Ground-state bootstrap of a triangle of quartic oscillators with a tail

On the whole of ℝ⁴, with ħ = 1, H = ½(p_x² + p_y² + p_z² + p_w²) + V and
  V = 0.5(x⁴ + y⁴ + z⁴ + w⁴) + 0.5(y − z)⁴ + 0.25[(x − y)⁴ + (x − z)⁴ + (z − w)⁴].
Bound the ground energy E₀ on both sides.

Bounds, including derived ones, are rounded outwards (lower ones down, upper ones up). Widths, growth factors and percentages come from the printed numbers, and keep two significant digits.

Expanded, V = x⁴ − x³y − x³z + 1.5x²y² + 1.5x²z² − xy³ − xz³ + 1.25y⁴ − 2y³z + 3y²z² − 2yz³ + 1.5z⁴ − z³w + 1.5z²w² − zw³ + 0.75w⁴. The ground state is invariant under (x, y, z, w) → (−x, −y, −z, −w). The partial derivatives of V are
  V_x = 4x³ − 3x²y − 3x²z + 3xy² + 3xz² − y³ − z³
  V_y = −x³ + 3x²y − 3xy² + 5y³ − 6y²z + 6yz² − 2z³
  V_z = −x³ + 3x²z − 3xz² − 2y³ + 6y²z − 6yz² + 6z³ − 3z²w + 3zw² − w³
  V_w = −z³ + 3z²w − 3zw² + 3w³
Stationarity, ⟨[H, O]⟩ = 0, gives
  O = xp_x: ⟨p_x²⟩ = 4⟨x⁴⟩ − 3⟨x³y⟩ − 3⟨x³z⟩ + 3⟨x²y²⟩ + 3⟨x²z²⟩ − ⟨xy³⟩ − ⟨xz³⟩
  O = yp_y: ⟨p_y²⟩ = −⟨x³y⟩ + 3⟨x²y²⟩ − 3⟨xy³⟩ + 5⟨y⁴⟩ − 6⟨y³z⟩ + 6⟨y²z²⟩ − 2⟨yz³⟩
  O = zp_z: ⟨p_z²⟩ = −⟨x³z⟩ + 3⟨x²z²⟩ − 3⟨xz³⟩ − 2⟨y³z⟩ + 6⟨y²z²⟩ − 6⟨yz³⟩ + 6⟨z⁴⟩ − 3⟨z³w⟩ + 3⟨z²w²⟩ − ⟨zw³⟩
  O = wp_w: ⟨p_w²⟩ = −⟨z³w⟩ + 3⟨z²w²⟩ − 3⟨zw³⟩ + 3⟨w⁴⟩
  O = xp_y − yp_x: −⟨x⁴⟩ − ⟨x³y⟩ + 3⟨x²yz⟩ + 2⟨xy³⟩ − 6⟨xy²z⟩ + 3⟨xyz²⟩ − 2⟨xz³⟩ + ⟨y⁴⟩ + ⟨yz³⟩ = 0
  O = xp_z − zp_x: −⟨x⁴⟩ − ⟨x³z⟩ + 3⟨x²yz⟩ − 2⟨xy³⟩ + 3⟨xy²z⟩ − 6⟨xyz²⟩ + 3⟨xz³⟩ − 3⟨xz²w⟩ + 3⟨xzw²⟩ − ⟨xw³⟩ + ⟨y³z⟩ + ⟨z⁴⟩ = 0
So E₀ = ⟨ε⟩, with ε = 3x⁴ − 3x³y − 3x³z + 4.5x²y² + 4.5x²z² − 3xy³ − 3xz³ + 3.75y⁴ − 6y³z + 9y²z² − 6yz³ + 4.5z⁴ − 3z³w + 4.5z²w² − 3zw³ + 2.25w⁴.

Every state has ⟨O†O⟩ ≥ 0, and the ground state also has ⟨O†[H, O]⟩ ≥ 0, as O cannot lower its energy. For O = ∂_x + W, with a polynomial W, these are ⟨P⟩ ≥ 0 and ⟨N⟩ ≥ 0, where
  P = xV_x + W² − W_x, N = ½V_xx − 2WV_x + 0.5|∇W|², and likewise in the other variables.

From below:
  O = ∂_x + 1.5x − 0.3y − 0.2z: P₁ = 4x⁴ − 3x³y − 3x³z + 3x²y² + 3x²z² − xy³ − xz³ + 2.25x² − 0.9xy − 0.6xz + 0.09y² + 0.12yz + 0.04z² − 1.5
  O = ∂_y − 0.3x + 1.7y − 0.3z: P₂ = −x³y + 3x²y² − 3xy³ + 5y⁴ − 6y³z + 6y²z² − 2yz³ + 0.09x² − 1.02xy + 0.18xz + 2.89y² − 1.02yz + 0.09z² − 1.7
  O = ∂_z − 0.2x − 0.3y + 1.9z − 0.2w: P₃ = −x³z + 3x²z² − 3xz³ − 2y³z + 6y²z² − 6yz³ + 6z⁴ − 3z³w + 3z²w² − zw³ + 0.04x² + 0.12xy − 0.76xz + 0.08xw + 0.09y² − 1.14yz + 0.12yw + 3.61z² − 0.76zw + 0.04w² − 1.9
  O = ∂_w − 0.2z + 1.3w: P₄ = −z³w + 3z²w² − 3zw³ + 3w⁴ + 0.04z² − 0.52zw + 1.69w² − 1.3
  ε − 0.5P₁ − 0.5P₂ − 0.5P₃ − 0.5P₄ = x⁴ − x³y − x³z + 1.5x²y² + 1.5x²z² − xy³ − xz³ + 1.25y⁴ − 2y³z + 3y²z² − 2yz³ + 1.5z⁴ − z³w + 1.5z²w² − zw³ + 0.75w⁴ − 1.19x² + 0.9xy + 0.59xz − 0.04xw − 1.535y² + 1.02yz − 0.06yw − 1.89z² + 0.64zw − 0.865w² + 3.2
This is 2.26 plus a sum of squares, whose exact Gram matrix has size 11.
Hence E₀ ≥ 2.26.

From above:
  O = ∂_x + 2.6x − 0.1y − 0.1z: N₅ = −20.8x⁴ + 16.4x³y + 16.4x³z − 16.2x²y² − 1.2x²yz − 16.2x²z² + 5.8xy³ + 0.6xy²z + 0.6xyz² + 5.8xz³ − 0.2y⁴ − 0.2y³z − 0.2yz³ − 0.2z⁴ + 6x² − 3xy − 3xz + 1.5y² + 1.5z² + 3.39
  O = ∂_y − 0.1x + 2.8y − 0.2z: N₆ = −0.2x⁴ + 6.2x³y − 0.4x³z − 17.4x²y² + 1.2x²yz + 17.8xy³ − 2.4xy²z + 1.2xyz² − 0.4xz³ − 28y⁴ + 35.6y³z − 36y²z² + 13.6yz³ − 0.8z⁴ + 1.5x² − 3xy + 7.5y² − 6yz + 3z² + 3.945
  O = ∂_z − 0.1x − 0.2y + 3.1z − 0.1w: N₇ = −0.2x⁴ − 0.4x³y + 6.8x³z − 0.2x³w + 1.2x²yz − 19.2x²z² + 0.6x²zw − 0.4xy³ + 1.2xy²z − 2.4xyz² + 19.8xz³ − 1.2xz²w + 0.6xzw² − 0.2xw³ − 0.8y⁴ + 14.8y³z − 0.4y³w − 39.6y²z² + 1.2y²zw + 39.6yz³ − 2.4yz²w + 1.2yzw² − 0.4yw³ − 37.2z⁴ + 19.8z³w − 19.2z²w² + 6.8zw³ − 0.2w⁴ + 1.5x² − 3xz + 3y² − 6yz + 9z² − 3zw + 1.5w² + 4.835
  O = ∂_w − 0.1z + 2.4w: N₈ = −0.2z⁴ + 5.4z³w − 15z²w² + 15zw³ − 14.4w⁴ + 1.5z² − 3zw + 4.5w² + 2.885
  −ε − 0.2N₅ − 0.19N₆ − 0.16N₇ − 0.22N₈ = 1.23x⁴ − 1.394x³y − 1.292x³z + 0.032x³w + 2.046x²y² − 0.18x²yz + 1.812x²z² − 0.096x²zw − 1.478xy³ + 0.144xy²z + 0.036xyz² − 1.252xz³ + 0.192xz²w − 0.096xzw² + 0.032xw³ + 1.738y⁴ − 3.092y³z + 0.064y³w + 4.176y²z² − 0.192y²zw − 2.88yz³ + 0.384yz²w − 0.192yzw² + 0.064yw³ + 1.688z⁴ − 1.356z³w + 1.872z²w² − 1.388zw³ + 0.95w⁴ − 1.725x² + 1.17xy + 1.08xz − 2.205y² + 2.1yz − 2.64z² + 1.14zw − 1.23w² − 2.83585
This is −4.25 plus a sum of squares, whose exact Gram matrix has size 11.
Hence E₀ ≤ 4.25.

Give weight 1 to x, y, z and w and weight 2 to each momentum. Both conditions, for all O up to a total weight, and stationarity, for products of two such O, form a semidefinite program in the moments. Its least and greatest ⟨H⟩ bound E₀, and its duals are checked exactly. The width between the bounds is relative to the zero-point energy, E₀ − min V ≈ 3.05.

constraints | free moments | lower | upper | width | seconds
⟨V⟩ with position moments only | 45 | 0 | none | — | 0.06
weight 2, without ⟨O†[H, O]⟩ ≥ 0 | 39 | 2.40 | none | — | 0.08
weight 2 (19 operators) | 39 | 2.40 | 3.98 | 0.52 | 0.1
weight 3 (55 operators) | 143 | 3.0403 | 3.115 | 0.024 | 4

Trial states give E₀ ≤ 3.21 (Hartree product) and E₀ ≤ 3.0454 (15 oscillator states a variable). The bootstrap's upper bound passes the first at weight 3.

With constraints left out at weight 3, each bound's distance from the opposite end of the best interval, [3.0403, 3.0454], grows by the factor in brackets:

restriction | lower | upper
⟨O†O⟩ only without momenta | 1.14 (×370) | 3.91 (×12)
⟨O†[H, O]⟩ ≥ 0 only to weight 2, stationarity kept | 2.40 (×130) | 3.98 (×13)
no O of weight 3 acts on z | 2.83 (×42) | 3.44 (×5.4)

The same constraints bound other means. The further columns are uncertified.

mean of | certified at weight 3 | a loose optimum at weight 2, without ⟨O†[H, O]⟩ ≥ 0 | Hartree product state
x² | [0.271, 0.285] | 0.35 | 0.25
y² | [0.256, 0.270] | 0.32 | 0.22
z² | [0.235, 0.247] | 0.28 | 0.20
w² | [0.297, 0.314] | 0.40 | 0.29
xy | [0.051, 0.064] | 0.068 | 0 within 10⁻⁴
zw | [0.042, 0.055] | 0.049 | 0 within 10⁻⁴
yw | [0.013, 0.028] | 0.021 | 0 within 10⁻⁴
x⁴ | [0.214, 0.228] | 0.16 | 0.17
p_x² | [0.967, 0.995] | 0.76 | 1.01

The covariance of x and y is in [0.051, 0.064], so they are correlated. The variance of z is at least 0.235, so the dipole sum rule makes its polarizability at least 4 × 0.235² ≥ 0.220. A Gaussian with variances 0.24, 0.22, 0.2 and 0.28 gives E₀ ≤ 3.239, above the best upper bound by 6.3% of the zero-point energy.